Two bosons and an impurity in a one-dimensional trap

Two identical bosons A of mass 4 and an atom B of mass 1 move on a continuous line, each in a harmonic trap with ħ = ω = 1. Pairs repel by gδ(x − x′), with g(AA) = 3 and g(AB) = 10. E is the third level of even parity of the internal motion, without the centre of mass's ½.

Bounds are rounded outwards (lower ones down, upper ones up). Gaps come from the printed numbers.

In mass-scaled coordinates this is a plane oscillator, where a pair of reduced mass μ makes a δ line of strength γ = g√μ: 3√2 = 4.2426 for AA and 10√(4/5) = 8.9443 for AB. Each ordering fills a wedge of angle φ, with cos²φ = 2 × (4/5)/4² = 1/10 (71.57°) for AAB and cos²φ = (4/5) × (4/5)/1² = 16/25 (36.87°) for ABA. Free levels are 1, 3, 3, 5, 5, 5, 7, 7, …, and hard cores on all three pairs give 1 + 180°/36.87° in ABA, so 3 ≤ E ≤ 5.883.

In the free states with (2, 0) and (0, 2) quanta along and across AA, √π V = 4.2426 × [[1, 0], [0, 1/2]] + 2 × 8.9443 × [[83/200, 27/200], [27/200, 163/200]] ≈ [[11.666, 2.415], [2.415, 16.701]], with eigenvalues 10.695 and 17.672, so first order estimates 3 + 17.672/√π = 12.970, beyond even the hard-core value.

Weinstein weakens each line by letting it act on only n Hermite modes. With G their free resolvent, each negative eigenvalue of 1/γ + G(ε) is a level lifted above ε. Take ε = 4.32 and the mode exp(−x²/2), which leaves 3.82 for the motion across. On one line G = Γ(−1.66)/2Γ(−1.16) = 0.19808. Between lines √π G = Σⱼ C(2j, j) 4⁻ʲ cos²ʲφ/(2j + 1 − ε):
AA and AB: −1/3.32 − (1/20)/1.32 + (3/800)/0.68 + (1/3200)/2.68 + 2.73×10⁻⁵/4.68 + …, so the whole series gives G = −0.18813
AB and the other AB: −1/3.32 − (8/25)/1.32 + (96/625)/0.68 + (256/3125)/2.68 + 0.0459/4.68 + …, so G = −0.15224.
On AA and the normalized sum of the AB modes (whose coupling to AA gains √2), 1/γ + G = [[0.23570 + 0.19808, −0.26606], [−0.26606, 0.11180 + 0.19808 − 0.15224]], with eigenvalues −0.0040 and 0.595. Of three free levels under 4.32, two can stay, so E ≥ 4.32. At 4.37, [[0.471, −0.261], [−0.261, 0.213]] lifts zero of three, too few.

Rayleigh–Ritz with polynomials in each wedge's polar coordinates gives upper bounds. Gaps are relative to the shift from 3, about 2.32.
n | trial functions | lower | upper | gap | time
1 | hard cores | 4.32 | 5.89 | 68% | 70 ms
2 | hard cores | 4.92 | 5.89 | 42% | 70 ms
4 | 45 | 5.31619 | 5.31686 | 0.029% | 80 ms
8 | 91 | 5.3165289 | 5.3165354 | 0.00028% | 0.13 s
16 | 191 | 5.31653474 | 5.31653510 | 1.6×10⁻⁵% | 0.24 s
So 5.31653474 ≤ E ≤ 5.31653510. Eight modes give 4.641 without AA (whose trial ⟨V⟩ is 0.142) and 3.765 without AB (whose trial ⟨V⟩ is 0.410).

The same methods enclose the other low levels of this symmetry.
level | free | bounds (lower at n = 8) | all cores hard
lowest | 1 | [3.11358, 3.11446] | 1 + 180°/71.57° ≈ 3.515 in AAB
second | 3 | [5.0303, 5.0337] | 3 + 180°/71.57° ≈ 5.515 in AAB
fourth | 5 | [5.710600, 5.710619] | 1 + 360°/71.57° ≈ 6.030 in AAB
fifth | 5 | [6.9602, 6.9687] | 5 + 180°/71.57° ≈ 7.515 in AAB
sixth | 5 | [7.245570, 7.245623] | 3 + 180°/36.87° ≈ 7.882 in ABA

Scaling all couplings:
g(AA), g(AB) | lower at n = 16 | upper
0.3, 1 | 3.75280 | 3.75304
1.5, 5 | 4.8461028 | 4.8461118
6, 20 | 5.6098820 | 5.6098823
30, 100 | 5.8372963 | 5.8372965